A particle in a polyiamond of 44 triangles

·· ·· ·· ▲A ▼B ▲C ▼D ·· ·· ·· ·· ··
·· ▼E ▲F ▼G ▲H ▼I ▲J ·· ▲K ·· ·· ··
·· ▲L ▼M ▲N ▼O ▲P ▼Q ▲R ▼S ▲T ▼U ▲V
▲W ▼X ▲Y ▼Z ▲a ▼b ▲c ▼d ▲e ▼f ▲g ▼h
▼i ▲j ▼k ▲l ▼m ·· ·· ·· ▼n ·· ·· ··
·· ▼o ▲p ▼q ▲r ·· ·· ·· ·· ·· ·· ··

These equilateral triangles of side 1 are joined along their common edges. Bound the lowest eigenvalue λ₁ of the continuum −∇² with hard walls. Where is the particle?

Bounds are rounded outwards (lower ones down, upper ones up), and the tabulated levels μ are rounded down. Gaps come from the printed bounds.

The area is 11√3, so Faber–Krahn gives λ₁ ≥ 0.9535. Along the three lattice directions, chord lengths ℓ are at most (6, 5, 5) in Q; (6, 6, 4) in N, O, Y and Z; (6, 5, 4) in L, M, P, X, a and b. Each chord costs at least π²/ℓ², |∇ψ|² is 2/3 of the three squared derivatives' sum, and no triangle, listed or not, has a smaller Σ1/ℓ² than the first, so λ₁ ≥ (2π²/3)(1/36 + 1/25 + 1/25) ≥ 0.7091.

Crouzeix–Raviart functions are linear on each triangle and match only at edge midpoints. Their lowest level μ obeys μu = 16u − 4s, where s sums u over the other edges of an edge's two triangles. By Collatz–Wielandt, the largest s/u for any positive u on the 54 inner edges bounds μ from below:

edge | u | s | s/u ≤
AB | 15 | 35 + 19 = 54 | 3.600
AG | 35 | 15 + 50 + 63 = 128 | 3.658
BC | 19 | 15 + 16 + 38 = 69 | 3.632
CD | 16 | 19 + 38 = 57 | 3.563
CI | 38 | 19 + 16 + 62 + 41 = 138 | 3.632
EF | 29 | 50 + 56 = 106 | 3.656
FG | 50 | 35 + 29 + 56 + 63 = 183 | 3.660
FM | 56 | 29 + 50 + 47 + 78 = 204 | 3.643
GH | 63 | 35 + 50 + 62 + 84 = 231 | 3.667
HI | 62 | 38 + 63 + 84 + 41 = 226 | 3.646
HO | 84 | 63 + 62 + 93 + 90 = 308 | 3.667
IJ | 41 | 38 + 62 + 48 = 148 | 3.610
JQ | 48 | 41 + 75 + 57 = 173 | 3.605
KS | 18 | 40 + 26 = 66 | 3.667
LM | 47 | 56 + 36 + 78 = 170 | 3.618
LX | 36 | 47 + 29 + 55 = 131 | 3.639
MN | 78 | 56 + 47 + 93 + 89 = 285 | 3.654
NO | 93 | 84 + 78 + 89 + 90 = 341 | 3.667
NZ | 89 | 78 + 93 + 77 + 78 = 326 | 3.663
OP | 90 | 84 + 93 + 75 + 78 = 330 | 3.667
PQ | 75 | 48 + 90 + 78 + 57 = 273 | 3.640
Pb | 78 | 90 + 75 + 70 + 50 = 285 | 3.654
QR | 57 | 48 + 75 + 40 + 45 = 208 | 3.650
RS | 40 | 18 + 57 + 45 + 26 = 146 | 3.650
Rd | 45 | 57 + 40 + 35 + 33 = 165 | 3.667
ST | 26 | 18 + 40 + 15 + 22 = 95 | 3.654
TU | 15 | 26 + 22 + 5 = 53 | 3.534
Tf | 22 | 26 + 15 + 24 + 14 = 79 | 3.591
UV | 5 | 15 + 3 = 18 | 3.600
Vh | 3 | 5 + 5 = 10 | 3.334
WX | 29 | 36 + 14 + 55 = 105 | 3.621
Wi | 14 | 29 + 20 = 49 | 3.500
XY | 55 | 36 + 29 + 77 + 59 = 201 | 3.655
YZ | 77 | 89 + 55 + 59 + 78 = 281 | 3.650
Yk | 59 | 55 + 77 + 39 + 44 = 215 | 3.645
Za | 78 | 89 + 77 + 70 + 50 = 286 | 3.667
ab | 70 | 78 + 78 + 50 + 50 = 256 | 3.658
am | 50 | 78 + 70 + 34 = 182 | 3.640
bc | 50 | 78 + 70 + 35 = 183 | 3.660
cd | 35 | 45 + 50 + 33 = 128 | 3.658
de | 33 | 45 + 35 + 24 + 16 = 120 | 3.637
ef | 24 | 22 + 33 + 16 + 14 = 85 | 3.542
en | 16 | 33 + 24 = 57 | 3.563
fg | 14 | 22 + 24 + 5 = 51 | 3.643
gh | 5 | 3 + 14 = 17 | 3.400
ij | 20 | 14 + 39 + 19 = 72 | 3.600
jk | 39 | 59 + 20 + 19 + 44 = 142 | 3.642
jo | 19 | 20 + 39 + 9 = 68 | 3.579
kl | 44 | 59 + 39 + 34 + 29 = 161 | 3.660
lm | 34 | 50 + 44 + 29 = 123 | 3.618
lq | 29 | 44 + 34 + 14 + 12 = 104 | 3.587
op | 9 | 19 + 14 = 33 | 3.667
pq | 14 | 29 + 9 + 12 = 50 | 3.572
qr | 12 | 29 + 14 = 43 | 3.584

So μ ≥ 16 − 4×11/3 = 4/3, from GH, HO, KS, NO, OP, Rd, Za and op. Liu's bound 1/λ₁ ≤ 1/μ + (0.1893h)² allows for what such functions miss on triangles of side h. With h = 1 it gives λ₁ ≥ 1.272. From above, take a continuous piecewise linear ψ with these values on the lattice with h = 1/2, where dots lie on the wall:

                 ·   ·   ·   ·   ·
               ·   3   4   2   ·
     ·   ·   ·   6   8   6   ·       ·
       ·   4   9  13  13   8   ·   ·   ·
         ·  10  16  18  15   8   ·   1   ·   ·   ·
       ·   9  17  20  19  14   8   4   2   1   0   ·
     ·   8  16  20  19  16  11   7   4   2   1   0   ·
   ·   6  13  17  17  13   8   5   4   2   1   0   ·
 ·   4   9  13  14   9   ·   ·   ·   1   ·   ·   ·
   ·   5   9  10   7   ·           ·   ·
     ·   4   6   5   ·               ·
       ·   2   3   1   ·
         ·   ·   ·   ·   ·

With Σψ² = 6526 and Σψψ′ = 17597 over neighbouring pairs, λ₁ ≤ 32(19578 − 17597)/(19578 + 17597) ≤ 1.706. On finer meshes, the same two methods give:

h | edges | μ | lower | upper | gap/upper | time
1/2 | 240 | 1.525 | 1.504 | 1.694 | 11% | 10 ms
1/4 | 1008 | 1.570 | 1.564 | 1.627 | 3.9% | 20 ms
1/8 | 4128 | 1.586 | 1.584 | 1.606 | 1.4% | 70 ms
1/16 | 16704 | 1.59179 | 1.5914 | 1.5989 | 0.47% | 1.0 s (also bounding λ₂ to λ₅)

Given λ₂ ≥ 2.86 from the last mesh, Lehmann–Goerisch with 3873 quartic functions narrows this to 1.595080 ≤ λ₁ ≤ 1.595112.

From the largest down, the probabilities in the best trial state, and in brackets those of the Crouzeix–Raviart eigenvector at h = 1 (both uncertified), are O 10.7% (10.1%), N 10.6% (9.6%), Z 9.5% (8.3%), P 8.3% (8.2%), H 6.5% (6.3%), Y 6.1% (5.0%), a 5.6% (5.6%), b 5.1% (5.6%), M 4.9% (4.7%), Q 3.7% (4.4%), k 3.4% (2.7%), G 3.1% (3.2%) and the other 32 together 22.5% (26.3%).